Error bounds on the spatial extent of trans-HNPH

HNPH is a chain H–N–P–H′ with dihedral angle τ (0° is cis), with z pointing from N to P and H in the yz plane on the +y side. It has N–H = 1.03 Å, N–P = 1.59 Å, P–H′ = 1.45 Å, ∠HNP = 109°, ∠H′PN = 99° and τ = 180°. Ĥ is the Coulomb Hamiltonian of 8 electrons (16 more are frozen) in 8 orbitals: 8a′² 9a′² 2a″² 10a′² of Hartree–Fock (RHF) in cc-pVDZ, and the 4 virtual combinations closest to the STO-3G space. Its rounded integrals define a finite-basis problem, not the continuum one. Energies are in mEh, with totals counted from E(RHF) = −396.302 Eh. The Fock levels are 8a′ −571 (46% on N), 9a′ −531 (50% on N), 2a″ −416 (59% on N), 10a′ −376 (50% on P), 3a″ 152 (59% on P), 11a′ 406 (57% on P), 12a′ 520 (44% on P) and 13a′ 618 (41% on N). Percentages are uncertified weights of orbitals on atoms and, below, of vectors in excitations i → a of the RHF determinant (only the largest are listed).

ψ is the lowest of 924 ¹A′ states (in Cs), and A is the spatial extent, Σr² over the 8 active electrons, about the centre of nuclear charge (in a₀²). Operators are projected on these states. Enclose ⟨A⟩ in ψ from the means E, a and standard deviations σ, Δ of Ĥ, A in trial states φ: configuration interaction truncated by excitation rank. A sharp floor under the second level may be used. Bounds are rounded outwards. Widths are taken from the printed bounds; other table entries, intermediate steps and diagnostics use unrounded values.

As an exception, ratios quoted in the text come from the printed numbers. Bounds on sin θ and the margin after ± are rounded up, and the worst-case cos θ down.

The one-electron matrix of A has the rounded eigenvalues 4.06, 5.41, 5.54, 6.37, 6.54, 7.85, 11.32, 12.73. Filling the unrounded ones from either end with 4 pairs gives A₋ = 42.7 ≤ A ≤ A₊ = 76.9. Shell by shell, RHF gives 2×7.694 (8a′) + 2×7.662 (9a′) + 2×6.406 (2a″) + 2×8.809 (10a′) ≈ 61.14. The determinant's Δ² = 2×2.66² (8a′ → 13a′) + 2×2.29² (9a′ → 11a′) + 2×1.59² (10a′ → 11a′) + 2×1.23² (10a′ → 13a′) + 2×0.665² (8a′ → 12a′) + … ≈ 5.84², and its σ² = 298² is 20% 2a″² → 3a″², 13% 8a′ 2a″ → 3a″ 13a′ and 9.8% 8a′² → 13a′². The second ¹A′ level (77% 2a″ → 3a″), rounded down, is β = 280. A verified Cholesky factorization of Ĥ − β plus a rank-one term proves that only ψ lies below it (this step needs the whole matrix, and is not timed below).

Write ψ = φ cos θ + χ sin θ, with χ ⊥ φ. Any admixture of levels above β adds to the spread of φ's energy, so (Temple, Eckart) tan θ ≤ σ/(β − E), which for CISD is 86.31/(280 + 68.4): at worst, sin θ = 0.2405 and cos θ = 0.9706. If B ⪰ 0 has mean b in φ, Cauchy–Schwarz gives ⟨B⟩ ≥ ⟨ψ|B|φ⟩²/b ≥ (b cos θ − Δ sin θ)²/b for a positive bracket (Weinhold). Here a = 61.01 and Δ = 5.522. For B = A − 42.7 the bracket is 18.31×0.9706 − 5.522×0.2405 = 16.44, so ⟨A⟩ ≥ 42.7 + 16.44²/18.31 ≈ 57.4. For B = 76.9 − A the bracket is 15.89×0.9706 − 5.522×0.2405 = 14.09, so ⟨A⟩ ≤ 76.9 − 14.09²/15.89 ≈ 65. Without Δ, the bound a ± (A₊ − A₋) sin θ = 61.01 ± 8.23 is 2.4 times as wide.

The same steps for each trial state, with the milliseconds taken to find it, give:
φ | dimension | ms | E | σ | a | Δ | sin θ ≤ | lower | upper
RHF | 1 | <0.1 | 0.0 | 298 | 61.14 | 5.84 | 0.729 | 46.5 | 74.2
CISD | 87 | 0.4 | −68.4 | 86.3 | 61.01 | 5.52 | 0.241 | 57.4 | 64.4
CISDT | 299 | 3 | −69.2 | 76.1 | 61.05 | 5.52 | 0.213 | 58.0 | 64.0
CISDTQ | 625 | 14 | −71.7 | 13.6 | 61.04 | 5.49 | 0.0388 | 60.59 | 61.50
CISDTQ5 | 837 | 39 | −71.8 | 9.21 | 61.05 | 5.49 | 0.0262 | 60.74 | 61.35
CISDTQ56 | 913 | 52 | −71.8 | 0.874 | 61.045 | 5.49 | 0.00249 | 61.017 | 61.073

The RHF value, 61.1421, is first excluded by CISDTQ56, and that proves that correlation in this space lowers ⟨A⟩ by 0.069 to 0.126 a₀². The width at CISDTQ56 is 58% of 0.0968, the distance from RHF's 61.1421 to the uncertified true 61.0453.

Diagonalization (uncertified) gives E₀ = −71.78 and ⟨A⟩ = 61.0453, and locates the slack. For some of the trial states, the table compares the bound on sin θ that an exact E₀ would allow with the true value, and then shows what the error χ is made of and how much it changes ⟨A⟩:
φ | E − E₀ | Eckart's √((E − E₀)/(β − E₀)) | true sin θ | χ | unsigned cosine of χ and (A − a)φ | linear term, sin 2θ ⟨χ, Aφ⟩ | ⟨A⟩ − a
CISD | 3.4 | 0.098 | 0.042 | 67% quadruples | 0.077 | 0.036 | 0.031
CISDT | 2.6 | 0.086 | 0.036 | 90% quadruples | 0.0099 | −0.0040 | −0.0087
CISDTQ | 0.058 | 0.013 | 0.0044 | 59% 5-fold excitations | 0.021 | 0.0010 | 0.00095
CISDTQ5 | 0.025 | 0.0085 | 0.0027 | 97% 6-fold excitations | 0.0014 | −4.2×10⁻⁵ | −7.5×10⁻⁵
CISDTQ56 | 0.00018 | 0.00072 | 0.00021 | 68% 7-fold excitations | 0.0033 | 7.4×10⁻⁶ | 7.3×10⁻⁶

At CISDT, the bound on sin θ is 5.9 times the truth: it allows for an error only 352 above E₀, while the root-mean-square excitation is 2100. For CISDT, (A − a)φ is 93% singles and χ mainly quadruples, and taking the two as parallel overstates the linear term 100-fold.

With CISDTQ56's sin θ ≤ 0.00249, other observables are bounded too:
observable | range | RHF | a | Δ | lower | upper
dipole moment μ_z, Σqz over all charges q, about the centre of nuclear charge (in D) | [−30.8, 32.2] | 1.184 | 0.902 | 5.54 | 0.874 | 0.930
number of promoted electrons, the total occupation of the orbitals that RHF leaves empty | [0, 8] | 0 | 0.1336 | 0.509 | 0.1310 | 0.1362

Varying N–P, with new orbitals, CISDTQ56 gives:
N–P | β − E | σ | sin θ ≤ | range | a | Δ | lower | upper
1.40 Å | 422 | 0.445 | 0.00106 | [39, 71.5] | 56.405 | 5.09 | 56.394 | 56.416
1.59 Å | 352 | 0.874 | 0.00249 | [42.7, 76.9] | 61.045 | 5.49 | 61.017 | 61.073
1.90 Å | 260 | 2.03 | 0.00780 | [48.6, 88.8] | 69.62 | 6.15 | 69.52 | 69.72
2.10 Å | 217 | 3.04 | 0.0140 | [53.1, 97.6] | 75.74 | 6.60 | 75.54 | 75.93
2.50 Å | 118 | 3.53 | 0.0299 | [64.5, 117.4] | 89.02 | 7.42 | 88.56 | 89.50

So ⟨A⟩ rises at each step from 1.40 Å to 2.50 Å.